Model of an ion on its second red and first blue sidebands with a Kerr term: lowest level of a sector

A doublet (σz = ±1, σ₊ = σ₋† = |↑⟩⟨↓|) couples to an untruncated oscillator a. In units of a's quantum,
H = a†a + 0.1σz + 0.1a†²a² + 0.1(a²σ₊ + a†²σ₋) + 0.2(a†σ₊ + aσ₋).
Enclose the lowest energy E among the states that H connects to |0,↓⟩ (no quanta).

Bounds are rounded outwards (lower ones down, upper ones up). Gaps, misses and percentage errors come from the printed numbers.

a²σ₊ annihilates |0,↓⟩, and a†σ₊ and a†²σ₋ alternately generate |0,↓⟩, |1,↑⟩, |3,↓⟩, |4,↑⟩, |6,↓⟩, …. In this chain d(n) = ⟨n|H|n⟩ and β(n) = ⟨n−1|H|n⟩², counting sites from 0.
|3j,↓⟩: d(2j) = 3j − 0.1 + 0.1(3j)(3j−1) = 0.9j² + 2.7j − 0.1, β(2j) = 0.01(3j)(3j−1).
|3j+1,↑⟩: d(2j+1) = (3j+1) + 0.1 + 0.1(3j+1)(3j) = 0.9j² + 3.3j + 1.1, β(2j+1) = 0.04(3j+1).
Thus d = −0.1, 1.1, 3.5, 5.3, 8.9, 11.3, 16.1, 19.1, … and β = 0, 0.04, 0.06, 0.16, 0.3, 0.28, 0.72, 0.4, ….

For any weight q > 0, a link can lower the energy by at most qψ(n)² + (β/q)ψ(n−1)², by a completed square. So H ≥ diag R, with R(n) = d(n) − q(n) − β(n+1)/q(n+1) and q(0) = 0. The weights q(2j) = 3j and q(2j+1) = 3j+1 give
R(2j) = 0.9j² + 2.7j − 0.1 − 3j − 0.04 = 0.9j² − 0.3j − 0.14,
R(2j+1) = 0.9j² + 3.3j + 1.1 − (3j+1) − 0.01(3j+2) = 0.9j² + 0.27j + 0.08.
So R = −0.14, 0.08, 0.46, 1.25, 2.86, … and E ≥ R(0) = −0.14.

Now keep sites 0 to 3 exact. Beyond site 3, R(n) ≥ R(4) = 2.86 ≥ x = −0.133, so there the pivots of H − x, eliminated inwards by p(n) = d(n) − x − β(n+1)/p(n+1), are at least q(n). From q(4) = 6, rounding down:
p(3): 5.433 − 0.3/6 → 5.383
p(2): 3.633 − 0.16/5.383 → 3.6032
p(1): 1.233 − 0.06/3.6032 → 1.2163
p(0): 0.033 − 0.04/1.2163 → 0.0001
All are positive, so E ≥ −0.133. The state ψ = (100, −16, 1) has Σψ² = 10257 and Σdψ² = −1000 + 281.6 + 3.5 = −714.9, and the links subtract 2(1600√0.04 + 16√0.06) ≥ 647.8, so ⟨H⟩ ≤ (−714.9 − 647.8)/10257 ≤ −0.1328.

The coupling lowers the level by S = d(0) − E ≈ 0.0329. Each row is a separate certificate, whose pivots keep more digits than the worked ones.
last site kept | lower (pivots) | upper (chain cut there) | gap/S | time
1 | −0.13298 | −0.13245 | 0.016 | 3 ms
2 | −0.1328896 | −0.1328847 | 1.5e-4 | 4 ms
3 | −0.132888346 | −0.132888312 | 1.0e-6 | 4 ms

The bound −0.14 misses by 22% of S, of which 82% is ⟨R⟩ − R(0) and 18% the dropped squares. Uncertified, ⟨a†a⟩ ≈ 0.0267 and ⟨σz⟩ ≈ −0.947.

Second-order perturbation theory about site 0 gives −0.1 − 0.04/1.2 ≈ −0.1333333, which is too low by 1.4% of S. Fourth order adds (0.04/1.2²)(0.04/1.2 − 0.06/3.6) ≈ 0.0004630, and the sum, −0.1328703, is too high by 0.055% of S.

With the couplings scaled by λ, new round weights, and the miss and S taken from each row's upper bound:
λ | bound from the least R | E | its miss/S
0.25 | −0.102500 | [−0.102082, −0.102081] | 20%
0.5 | −0.11000 | [−0.10831, −0.10830] | 20%
1.5 | −0.17500 | [−0.17286, −0.17285] | 3.0%
2 | −0.23000 | [−0.22695, −0.22694] | 2.4%
3 | −0.3880 | [−0.3723, −0.3722] | 5.8%